Quantum bond vibrations in a C₂₆H₁₆ skeleton with six six-membered rings

In a Su–Schrieffer–Heeger model without Coulomb terms, 26 π electrons in all, each of spin ½, move on 26 carbon atoms, bonded along 1–2–3–4–5–6–7–8–9–10–11–12–13–14–1, 4–13, 5–10, 6–26–25–24–23–7, 8–18–17–16–15–9, 16–22–21–20–19–17. The one-electron matrix h has −t on each of the 31 bonds, and each t is the coordinate of its own untruncated oscillator, with the potential (t − 1)²/κ and the quantum ω. In units of an unstrained bond's hopping, κ = 0.6 and ω = 0.2. Enclose the ground energy E, counted from the free oscillators' zero-point energy.

Bounds are rounded outwards (lower ones down, upper ones up), and both terms of a bond's energy are rounded so as to lower it. The tables' gaps come from the printed numbers.

At t = 1, det(x + h) = (x − 1)(x + 1)(x² − 2)(x²² − 28x²⁰ + 333x¹⁸ − 2208x¹⁶ + 9013x¹⁴ − 23617x¹² + 40214x¹⁰ − 44074x⁸ + 30112x⁶ − 12043x⁴ + 2501x² − 200). The occupied Hückel levels are −2.591, −2.294, −2.117, −1.831, −1.603, −1.414, −1.350, −1.192, −1.088, −1.000, −0.750, −0.654, −0.445, which before rounding give −36.662. A Lewis structure that doubles 1–14, 2–3, 4–13, 5–10, 6–26, 7–23, 8–18, 9–15, 11–12, 16–22, 17–19, 20–21, 24–25, at t = 1.6, gives E ≤ −13·2.6 = −33.8.

At any geometry the electrons' energy is at least −tr|X|, with X = h − μ, and tr|X| ≤ tr(A + XA⁻¹X)/2 for every matrix A > 0. That is quadratic in the t's, so H lies above a set of softened harmonic oscillators. For μ = 0 and a diagonal A, each atom adds −A/2. A bond gains −ct², with c the mean of 1/A on its two atoms, and its ground energy is −c/(1 − κc) + (ω/2)(√(1 − κc) − 1).
A = 2.2, as in McClelland's bound, gives E ≥ −26·1.1 − 31(0.625 + 0.0148) = −48.4338. Better, take A = 2 on the 16 atoms with two bonds and 2.4 on the ten atoms with three bonds:
ten bonds of type 2–2: c = 1/2, 1 − κc = 7/10, energy −0.7143 − 0.0164
twelve bonds of type 2–3: c = 11/24, 1 − κc = 29/40, energy −0.6322 − 0.0149
nine bonds of type 3–3: c = 5/12, 1 − κc = 3/4, energy −0.5556 − 0.0134
So E ≥ −(16·2 + 10·2.4)/2 − 10·0.7307 − 12·0.6471 − 9·0.569 = −48.1932.

From above, relaxing the bonds to t = 1 + κp, with p the bond order, moves the levels to −3.44, −3.09, −2.88, −2.50, −2.20, −1.93, −1.85, −1.60, −1.46, −1.39, −1.04, −0.95, −0.67, at an elastic cost of 6.689. From the unrounded levels, that determinant gives E ≤ −43.328, and mixing in states with one phonon and one electron–hole pair gives E ≤ −43.491 (40 ms). The unrounded levels' HOMO–LUMO gap goes from 0.890 to 1.342. The tables give upper minus lower bound relative to the upper bound's gain over Hückel, here 6.829. The choice A = |X|, with μ at the Fermi level, makes the inequality exact at one geometry. At the relaxed one its diagonal is 1.85, 1.85, 1.80, 2.11, 2.03, 2.11, 2.09, 2.10, 2.10, 2.08, 1.82, 1.79, 2.14, 1.80, 1.72, 2.14, 2.14, 1.72, 1.79, 1.85, 1.85, 1.79, 1.81, 1.85, 1.86, 1.81. The first two rows are worked above, and each later bound is a separate certificate with a full matrix A.
A | E ≥ | gap
a number | −48.4338 | 72%
by number of bonds | −48.1932 | 69%
|X| with every t ≈ 1.35 | −44.099 | 8.9%
|X| at the relaxed geometry | −43.999 | 7.4%
optimized (10 ms) | −43.987 | 7.3%

At the relaxed geometry the comparison potential touches the true one and is convex, so for classical nuclei that geometry is the global minimum (to 10⁻⁶ in energy). The optimized A leaves frequencies of 0.72 to 0.87 times ω. Against the determinant it loses 0.659, 1.6% of that in the potential's minimum and 98.4% in zero-point energy, while the phonon admixture gains 0.163. Uncertified:
bonds | Hückel p | relaxed t | mean t in the lower bound
1–2 | 0.61 | 1.35 | 1.35
1–14 | 0.72 | 1.44 | 1.43
2–3 | 0.71 | 1.44 | 1.43
3–4 | 0.57 | 1.34 | 1.33
4–5 | 0.50 | 1.30 | 1.29
4–13 | 0.53 | 1.33 | 1.32
5–6 | 0.44 | 1.25 | 1.25
5–10 | 0.60 | 1.38 | 1.37
6–7 | 0.56 | 1.35 | 1.34
6–26 | 0.60 | 1.36 | 1.35
7–8, 9–10 | 0.43 | 1.24 | 1.24
7–23 | 0.60 | 1.36 | 1.36
8–9 | 0.51 | 1.30 | 1.30
8–18 | 0.65 | 1.41 | 1.40
9–15 | 0.65 | 1.41 | 1.39
10–11, 16–22, 17–19 | 0.55 | 1.32 | 1.32
11–12 | 0.74 | 1.46 | 1.45
12–13 | 0.53 | 1.31 | 1.31
13–14 | 0.56 | 1.33 | 1.33
15–16, 17–18 | 0.58 | 1.34 | 1.34
16–17 | 0.50 | 1.31 | 1.30
19–20, 21–22 | 0.73 | 1.45 | 1.44
20–21 | 0.60 | 1.34 | 1.34
23–24, 25–26 | 0.69 | 1.42 | 1.41
24–25 | 0.64 | 1.38 | 1.37

one change | range of relaxed t | E ≥, relaxed A | E ≥, optimized A | E ≤ | gap
ω = 0.03 | as above | −43.430 | −43.429 | −43.355 | 1.1%
ω = 0.3 | as above | −44.333 | −44.308 | −43.560 | 11%
ω = 0.5 | as above | −45.003 | −44.937 | −43.684 | 18%
ω = 1 | as above | −46.676 | −46.439 | −43.927 | 35%
κ = 0.1 | 1.04 to 1.07 | −37.903 | −37.903 | −37.806 | 8.5%
κ = 0.2 | 1.08 to 1.15 | −39.135 | −39.133 | −38.946 | 8.2%
κ = 0.3 | 1.12 to 1.23 | −40.359 | −40.355 | −40.084 | 7.9%
κ = 1.2 | 1.43 to 1.94 | −51.183 | −51.155 | −50.295 | 6.3%
κ = 1.5 | 1.51 to 2.20 | −54.750 | −54.715 | −53.702 | 5.9%